A particle in a floor plan of twelve rectangles

A · · ·
B C D E
F G H I
J K L ·

The columns are 2, 2, 2 and 2 wide, and the rows, from the top, 2, 1, 1 and 1 high. Bound the lowest eigenvalue λ of the continuum −∇² in the lettered region, with ψ = 0 on its walls. Which shared edges matter most to the lower bound?

Bounds are rounded outwards (lower ones down, upper ones up). Gaps and losses come from the printed bounds.

Enlarging the region lowers λ, so the enclosing 8×5 box gives λ ≥ π²(1/64 + 1/25) ≥ 0.5489. Rounding it into a disc of the same area 26 also lowers it (Faber–Krahn), so λ ≥ 2.4048²π/26 ≥ 0.6987. Along a wall-to-wall chord of length ℓ, the kinetic energy is at least π²/ℓ² per unit probability. Summed over the axis-parallel chords through a point, 1/ℓ² is 1/64 + 1/25 = 89/1600 in B and F; 1/36 + 1/25 = 61/900 in J; 1/64 + 1/9 = 73/576 in C, D, G and H; 1/36 + 1/9 = 5/36 in K and L; 1/64 + 1/4 = 17/64 in E and I; 1/25 + 1/4 = 29/100 in A. So λ ≥ 89π²/1600 ≥ 0.5489.

The inscribed 6×3 rectangle BCDFGHJKL gives λ ≤ 5π²/36 ≤ 1.371. A better trial state mixes the normalized ground states of three rectangles, each extended by zero: u₁ on BCDFGHJKL (6×3, level 1.371), u₂ on BCDEFGHI (8×2, level 2.622) and u₃ on ABFJ (2×5, level 2.863). Where they overlap, (∫uᵢuⱼ, ∫∇uᵢ·∇uⱼ) is (0.722, 0.904) for u₁u₂; (0.262, 0.176) for u₁u₃; (0.177, 0.0973) for u₂u₃. These are rounded to the safe side, and ψ = 20u₁ + u₂ + 2u₃ has ∫ψ² ≥ 455.548 and ∫|∇ψ|² ≤ 613.1032, so λ ≤ 1.346.

Hersch's method gives each shared edge its own number p, and adds p∫ψ² over that edge to the energy on one side and −p∫ψ² on the other, which changes nothing in total. Each rectangle then separates into intervals with these Robin coefficients at their ends (∞ at walls), and λ is at least the lowest rectangle's level. The table gives each interval's two coefficients and its ground state, with rounded constants and coordinates measured within the rectangle, and adds up the exact levels, each rounded down.

rectangle | x ends: ground state | y ends: ground state | level ≥
A | (∞, ∞): sin(πx/2) | (−1.13, ∞): sinh(1.10(2−y)) | 2.467 − 1.217 = 1.250
B | (∞, 0.18): sin(0.886x) | (−0.24, 1.13): sin(0.688(1−y) + 0.55) | 0.784 + 0.473 = 1.257
C | (−0.18, 0.19): sinh(0.170(2−x) + 1.5) | (−0.53, ∞): sin(1.13(1−y)) | −0.030 + 1.284 = 1.254
D | (−0.19, 0.85): sin(0.340(2−x) + 0.38) | (−0.59, ∞): sin(1.06(1−y)) | 0.115 + 1.133 = 1.248
E | (−0.85, ∞): sinh(0.777(2−x)) | (−0.28, ∞): sin(1.37(1−y)) | −0.605 + 1.874 = 1.269
F | (∞, −0.17): sin(0.659x) | (0.68, 0.24): cos(0.904y − 0.64) | 0.434 + 0.817 = 1.251
G | (0.17, 0.27): cos(0.450x − 0.36) | (0.62, 0.53): cos(1.02y − 0.54) | 0.202 + 1.046 = 1.248
H | (−0.27, 1.33): sin(0.315(2−x) + 0.23) | (0.69, 0.59): cos(1.07y − 0.57) | 0.099 + 1.152 = 1.251
I | (−1.33, ∞): sinh(1.32(2−x)) | (∞, 0.28): sin(1.73y) | −1.733 + 2.996 = 1.263
J | (∞, −0.23): sin(0.603x) | (∞, −0.68): sin(0.949y) | 0.363 + 0.900 = 1.263
K | (0.23, 0.21): cos(0.452x − 0.47) | (∞, −0.62): sin(1.03y) | 0.204 + 1.057 = 1.261
L | (−0.21, ∞): sin(0.623(2−x)) | (∞, −0.69): sin(0.935y) | 0.387 + 0.874 = 1.261

Hence λ ≥ 1.248, set by D and G. Subdividing tightens this. Each row below uses the optimal p on its grid for the lower bound, and Rayleigh–Ritz with piecewise biquadratic functions for the upper one. Graded parts grow as 1:3:5:… from both ends.

parts per side | numbers p | functions | lower | upper | gap/upper | time
1 | 16 | 33 | 1.253 | 1.301 | 3.7% | 7 ms
2 equal | 80 | 161 | 1.268 | 1.293 | 1.9% | 20 ms
4 equal | 352 | 705 | 1.278 | 1.290 | 0.93% | 40 ms
8 equal | 1472 | 2945 | 1.2839 | 1.2889 | 0.39% | 0.1 s
8 graded | 1472 | 2945 | 1.2860 | 1.2885 | 0.19% | 0.1 s
16 graded | 6016 | 12033 | 1.28764 | 1.28832 | 0.053% | 0.7 s

The certificate's 1.248 closes 93% of the gap between Faber–Krahn's 0.6987 and the upper bound 1.28832.

The undivided rectangles give 1.253 with optimal p. Here one edge at a time is held at p = 0, a plain Neumann cut, and the others are re-optimized.

edge | size of its best p | λ ≥ | loss
G–K | 0.62 | 1.050 | 0.203
C–G | 0.53 | 1.079 | 0.174
H–L | 0.69 | 1.123 | 0.130
A–B | 1.13 | 1.143 | 0.110
D–H | 0.59 | 1.157 | 0.096
F–J | 0.68 | 1.160 | 0.093
H–I | 1.34 | 1.215 | 0.038
B–F | 0.24 | 1.231 | 0.022
G–H | 0.27 | 1.231 | 0.022
F–G | 0.17 | 1.243 | 0.010
D–E | 0.85 | 1.246 | 0.007
B–C | 0.18 | 1.248 | 0.005
J–K | 0.23 | 1.250 | 0.003
K–L | 0.21 | 1.250 | 0.003

No other edge costs more than the last row. The largest p, 1.34 at H–I, isn't the most needed: its two rectangles hold 13% of the best trial state, and those of G–K hold 43%.